Weighted clusters for the spin-1/2 XY model on the bilayer honeycomb lattice, J = (1, 0.5), Δ = 0

Spins 1/2 sit on the infinite bilayer honeycomb lattice. Its 2D cell has four sites (A1 to A4), and A2(−1,0) is A2 shifted by (−1,0) cells. Each cell's eight bonds form two symmetry classes:
class 1, J₁ = 1: A1–A2, A1–A2(−1,0), A1–A2(0,−1), A3–A4, A3–A4(1,0), A3–A4(0,1) (in a layer, making separate nets)
class 2, J₂ = 0.5: A1–A4, A2–A3 (rungs, making dimers)
H = Σ J (SˣᵢSˣⱼ + SʸᵢSʸⱼ + Δ SᶻᵢSᶻⱼ) counts each bond once, with Δ = 0 and ħ = 1. Bound the ground-state energy per site, e.

Bounds are rounded outwards (lower ones down, upper ones up). Unless stated otherwise, gaps and percentages come from the printed numbers.

Let t₁, t₂ be the means of ⟨SˣSˣ + SʸSʸ⟩ over each class and z₁, z₂ those of ⟨SᶻSᶻ⟩ over each class. Then e = 1.5 t₁ + 0.25 t₂. One bond splits by its total Sᶻ, with levels −0.5, 0.5, 0 in class 1; −0.25, 0.25, 0 in class 2. Term by term, e ≥ −(3/2) × 0.5 − (1/2) × 0.25 = −0.8750.

Any state bounds e from above. These repeat a unit along the given cell vectors, perhaps with commuting or disjoint gates on top, so that interval arithmetic can evaluate them on the infinite lattice.
optimized unit | repeated by | e ≤
four unentangled spins | (1,0) (0,1) | −0.4375 + 10⁻⁶
four spins with 8 commuting gates exp(−iθSᶻSᶻ), one a bond, in local axes | (1,0) (0,1) | −0.4753
one 12-site cluster | (1,1) (1,−2) | −0.4664
one 16-site cluster joined by four 4-site gates | (2,0) (0,2) | −0.4786

For Anderson's cluster bound, spread one cell's total couplings, 6 for t₁, 1 for t₂, 0 for z₁ and 0 for z₂, over the matching terms in a cluster, to make an operator W. Averaged over its symmetry copies, ⟨W⟩ = 4e in the ground state, so e ≥ λ/4 for its lowest eigenvalue λ. The weights can be tuned, and other terms added with weights that cancel over equivalent places, since neither changes that average. These are six of 38 clusters tried with tuned weights, each the best trade-off of bound and simplicity in its size range, except V, picked as a weaker contrast:
I, A1 with its four neighbours: A1, A4, A2, A2(−1,0), A2(0,−1)
II, a class-1 bond with five of its six neighbours: A1, A2, A3, A1(1,0), A1(0,1), A2(−1,0), A2(0,−1)
III, a class-1 bond with five of its six neighbours and two further sites: A1, A2, A3, A1(1,0), A1(0,1), A2(−1,0), A2(0,−1), A4(1,0), A4(0,1)
IV, a square with its eight neighbours: A1, A2, A3, A4, A1(1,0), A1(0,1), A2(−1,0), A2(0,−1), A3(−1,0), A3(0,−1), A4(1,0), A4(0,1)
V, a class-1 hexagon with six of its twelve neighbours: A1, A2, A1(1,0), A2(1,−1), A1(1,−1), A2(0,−1), A3, A4, A3(0,−1), A4(1,0), A3(1,−1), A4(1,−1)
VI, A1 with its four neighbours and nine further sites: A1, A4, A2, A2(−1,0), A2(0,−1), A3, A3(−1,0), A3(0,−1), A1(1,0), A1(−1,0), A1(0,1), A1(0,−1), A1(1,−1), A1(−1,1)

The table has certified lower bounds on e, with the number of free weights in brackets. The gap is from a row's best bound to the best trial state's energy, relative to that energy's magnitude, 0.4786.
cluster | sites | bonds by class | equal weights | tuned weights | added pair terms | added four-site terms | gap | seconds
I | 5 | 3+1 | −0.5416 | none free | none free | none free | 13% | <0.1
II | 7 | 5+1 | −0.5375 | −0.5230 (4) | −0.5190 (12) | −0.5185 (60) | 8.3% | 0.2
III | 9 | 7+3 | −0.5425 | −0.5175 (8) | −0.5092 (24) | not run | 6.4% | 0.6
IV | 12 | 10+6 | −0.5269 | −0.5060 (4) | −0.5052 (10) | not run | 5.6% | 1
V | 12 | 12+6 | −0.5324 | none free | none free | none free | 11% | 0.3
VI | 14 | 12+4 | −0.5181 | −0.5008 (6) | −0.4970 (20) | not run | 3.8% | 9
On VI, tuned weights close 44% of the gap from −0.5181 and added pair terms 9.6%. The 9 sites of III beat the 12 of V by 0.0232.

Number the sites of VI from 1 to 14. Each row's terms share its weight evenly.
for | terms | equal weight | mean in a ground state of that W | tuned weight
t₁ | 1–3, 1–4, 1–5 | 1.5 | −0.259 | 4.37
t₁ | 2–6, 2–7, 2–8 | 1.5 | −0.309 | 0.18
t₁ | 3–9, 3–11, 4–10, 4–14, 5–12, 5–13 | 3 | −0.327 | 1.45
t₂ | 1–2 | 0.25 | −0.231 | 0.97
t₂ | 3–6, 4–7, 5–8 | 0.75 | −0.241 | 0.03
z₁ | 1–3, 1–4, 1–5 | 0 | −0.042 | −1.27
z₁ | 2–6, 2–7, 2–8 | 0 | −0.072 | 0.46
z₁ | 3–9, 3–11, 4–10, 4–14, 5–12, 5–13 | 0 | −0.084 | 0.81
z₂ | 1–2 | 0 | −0.018 | −0.54
z₂ | 3–6, 4–7, 5–8 | 0 | −0.025 | 0.54
Equal weights let t₁ be −0.327 on 3–9 but −0.259 on the equivalent 1–3. Tuning gives these two terms the weights 0.24 and 1.5, and both means become −0.292 in a mixture of the tuned W's lowest states. For total Sᶻ = 0, 1, 2, 3, 4, W's lowest levels are −2.0031, −2.0029, −1.9875, −1.9377, −1.8007, and no other sector goes below the least of them. With these rounded weights, interval Cholesky factorization proves W ≥ −2.0031, so e ≥ −0.5008.

That optimum still tells apart operators that the lattice makes equivalent. Added terms equalize the sets (a), (b) and (c) in turn, each the best of up to four tried, using ten of the 14 further free weights.
set | added terms | mean just before its turn | weight
(a) | SˣSˣ + SʸSʸ on 1–9, 1–10, 1–11, 1–12, 1–13, 1–14 | 0.238 | −0.1
(a) | SˣSˣ + SʸSʸ on 3–4, 3–5, 4–5 | 0.247 | −0.9
(a) | SˣSˣ + SʸSʸ on 6–7, 6–8, 7–8 | 0.253 | 0.3
(a) | SˣSˣ + SʸSʸ on 9–11, 10–14, 12–13 | 0.269 | 0.7
(a) | SˣSˣ + SʸSʸ on 9–13, 10–12, 11–14 | 0.261 | 0
(b) | Sᶻ₁Sᶻ₉, Sᶻ₁Sᶻ₁₁, Sᶻ₁Sᶻ₁₃, Sᶻ₁Sᶻ₁₀, Sᶻ₁Sᶻ₁₂, Sᶻ₁Sᶻ₁₄ | −0.007 | 0.2
(b) | Sᶻ₃Sᶻ₄, Sᶻ₄Sᶻ₅, Sᶻ₃Sᶻ₅ | −0.008 | −0.7
(b) | Sᶻ₆Sᶻ₇, Sᶻ₇Sᶻ₈, Sᶻ₆Sᶻ₈ | 0.002 | 0.1
(b) | Sᶻ₁₀Sᶻ₁₄, Sᶻ₉Sᶻ₁₁, Sᶻ₁₂Sᶻ₁₃ | 0.006 | 0.4
(b) | Sᶻ₁₀Sᶻ₁₂, Sᶻ₉Sᶻ₁₃, Sᶻ₁₁Sᶻ₁₄ | −0.007 | 0
(c) | SˣSˣ + SʸSʸ on 1–6, 1–7, 1–8 | 0.238 | −0.2
(c) | SˣSˣ + SʸSʸ on 2–3, 2–4, 2–5 | 0.240 | −0.2
(c) | SˣSˣ + SʸSʸ on 6–9, 6–11, 7–10, 7–14, 8–12, 8–13 | 0.246 | 0.4
The ten earlier weights are now 2.7, 0.5, 2.8, 0.4, 0.6, 0.1, 0, −0.1, 0, 0. With this rounding, W ≥ −1.9889, so e ≥ −0.4973, a gain of 0.0035. With unrounded weights, the three steps bring 60%, 34% and 6% of the gain. The table's −0.4970 comes from a separate certificate, with all 20 free weights tuned to seven decimals.

The best lower bound is the table's entry for VI with added pair terms, whose certificate isn't printed. So −0.4970 ≤ e ≤ −0.4786, which is 0.0411 to 0.0595 below the unentangled state's −0.4375. Quantum Monte Carlo on 896 sites at temperature 1/40 gives an uncertified −0.4818 ± 0.0001, 83% of the way from the lower bound to the upper.
uncertified mean | optimum of cluster VI | best trial state | difference × coefficient in e
t₁ | −0.2889 | −0.2785 | 0.0156
t₂ | −0.2542 | −0.2434 | 0.0027
z₁ | −0.0532 | −0.0472 | 0.0000
z₂ | −0.0251 | −0.0179 | 0.0000
The last column adds up to 0.0183, which differs from cluster VI's gap of 0.0184 owing to rounding.

Retuning cluster IV, without added terms, at other values of Δ gives these bounds, beside its uncertified means:
Δ | e ≥ | t₁ | t₂ | z₁ | z₂
−0.6 | −0.4585 | −0.29 | −0.26 | −0.04 | −0.02
−0.4 | −0.4722 | −0.29 | −0.26 | −0.04 | −0.02
−0.2 | −0.4879 | −0.30 | −0.25 | −0.05 | −0.02
0.2 | −0.5267 | −0.30 | −0.22 | −0.07 | −0.03
0.4 | −0.5508 | −0.30 | −0.21 | −0.08 | −0.03
0.8 | −0.6122 | −0.28 | −0.17 | −0.11 | −0.05
Used as a trial state at another Δ, the original ground state has energy e + (1.5 z₁ + 0.25 z₂)(Δ), which can't be below that row's bound. Since e ≤ −0.4786, Δ = 0.8 gives 1.5 z₁ + 0.25 z₂ ≥ (−0.6122 + 0.4786)/0.8 ≥ −0.167 and Δ = −0.6 gives 1.5 z₁ + 0.25 z₂ ≤ (−0.4585 + 0.4786)/(−0.6) ≤ −0.033.